Stretching zero-point energy of dibromoacetylene

Consider the 3 bonds of dibromoacetylene (SMILES BrC#CBr), leaving out all other motion: 1 and 2 are C–Br (1.794 Å, a = 1.65 Å⁻¹); 3 is C–C (1.202 Å, a = 1.93 Å⁻¹). With Δrᵢ a bond's extension and aᵢ its Morse parameter, let xᵢ = aᵢΔrᵢ ∈ ℝ, pᵢ = −i∂/∂xᵢ and yᵢ = 1 − exp(−xᵢ). Wilson's kinetic matrix and B3LYP/def2-TZVPP force constants, rounded and without couplings under 0.4%, give symmetric matrices g and f. In cm⁻¹, H = p·gp + y·fy, with

p·gp = 4.406(p₁² + p₂²) + 10.47p₃² − 8.947(p₁p₃ + p₂p₃),
y·fy = 40080(y₁² + y₂²) + 112300y₃² + 4148(y₁y₃ + y₂y₃).

Bound its lowest eigenvalue E. All claims are about this model, not about experiment.

Bounds, including any figure marked "at least", are rounded outwards (lower ones down, upper ones up); within lower bounds, ε and d·η/2 are rounded up, while the full N is shrunk slightly. The percentages below come from the printed numbers.

Uncoupled, each bond would be a Morse oscillator with energy √(gᵢᵢfᵢᵢ) − gᵢᵢ/4, in all 2·419.128 + 1081.717 = 1919.973. Since |2gᵢⱼpᵢpⱼ| ≤ ε(gᵢᵢpᵢ² + gⱼⱼpⱼ²) for ε = |gᵢⱼ|/√(gᵢᵢgⱼⱼ), and likewise for f, paying for the cross terms leaves the shares (0.341, 0.341, −0.318) of the gᵢᵢ and (0.969, 0.969, 0.938) of the fᵢᵢ. With a share that is negative, this way of separating the bonds gives no useful bound.

Completing a square with any vector field F(x) gives p·gp ≥ div F − F·g⁻¹F. Take F = N(y − η) for a matrix N with diagonal d, so that div F = Σdᵢ(1 − yᵢ), and put η = f⁻¹d/2. What remains is a quadratic form, and

E ≥ tr N − d·η/2 whenever f − Nᵀg⁻¹N ⪰ 0.

For N = diag(100.3, 100.3, 317.4) that matrix has the pivots 30300, 28500, 60.4, and E ≥ 518 − 0.34. The choice N = √(gf) makes the matrix vanish. Its trace is half the sum of the harmonic frequencies 291.2, 840.5, 2275.1, which before their rounding is at least 1703.39. It has d = (336.23, 336.23, 1030.93) and η = (0.00396, 0.00396, 0.00444), whose unrounded values give d·η/2 ≤ 3.63. A rounded version that passes the test exactly is N = [336.22, −83.99, −384.38; −83.99, 336.22, −384.38; −122.8, −122.8, 1030.9], which gives 1699.71.

From above, take the product of exp(−bᵢ(1 − mᵢ)xᵢ + bᵢyᵢ), with b = (95.38, 95.38, 103.6) and means ⟨y⟩ = m = (0.005, 0.005, 0.00464). Its energy is 957.97 (kinetic) + 957.59 (variances) + 4.61 (m·fm). Ritz's method multiplies it by polynomials in y. Each distance below is to the best opposite bound, 1699.76 or 1700.15, relative to the anharmonic correction 3.63.

method | bound | distance | time
N diagonal | ≥ 517.66 | 32600% | 20 ms
N on bonds that meet (7 entries) | ≥ 1568.6 | 3620% | 20 ms
N full (9 entries) | ≥ 1699.76 | 11% | 2 ms
degree 0 (1 function) | ≤ 1920.2 | 6070% | 20 ms
degree 2 (10 functions) | ≤ 1756.9 | 1570% | 20 ms
degree 4 (35 functions) | ≤ 1720.1 | 560% | 20 ms
degree 6 (84 functions) | ≤ 1707.9 | 224% | 20 ms
degree 8 (165 functions) | ≤ 1703.3 | 98% | 30 ms
degree 12 (455 functions) | ≤ 1700.66 | 25% | 30 ms
degree 16 (969 functions) | ≤ 1700.22 | 13% | 40 ms
degree 24 (2925 functions) | ≤ 1700.15 | 11% | 90 ms

So 1699.76 ≤ E ≤ 1700.15 for dibromoacetylene, and the uncoupled value is too high by at least 210.

Forcing some entries of N to zero, and maximizing its trace again, shows what the 2 kinds of pair with the largest |NᵢⱼNⱼᵢ| are worth; the loss is the fall in the lower bound. Couplings are relative to the geometric mean of the diagonal, and the correlation of the y's is the Ritz state's.

pairs | bonds | in g | in f | correlation | loss
(1,3) (2,3) | C–Br, C–C | −0.659 | 0.031 | −0.396 | 850
(1,2) | C–Br, C–Br | 0 | 0 | −0.222 | 130

Gaps and ratios use the printed bounds unless stated. Intermediate decimals and uncertified values are each rounded from full precision. The final lower bound is that of the full N, kept to eight decimals. The rounded N that is printed proves less.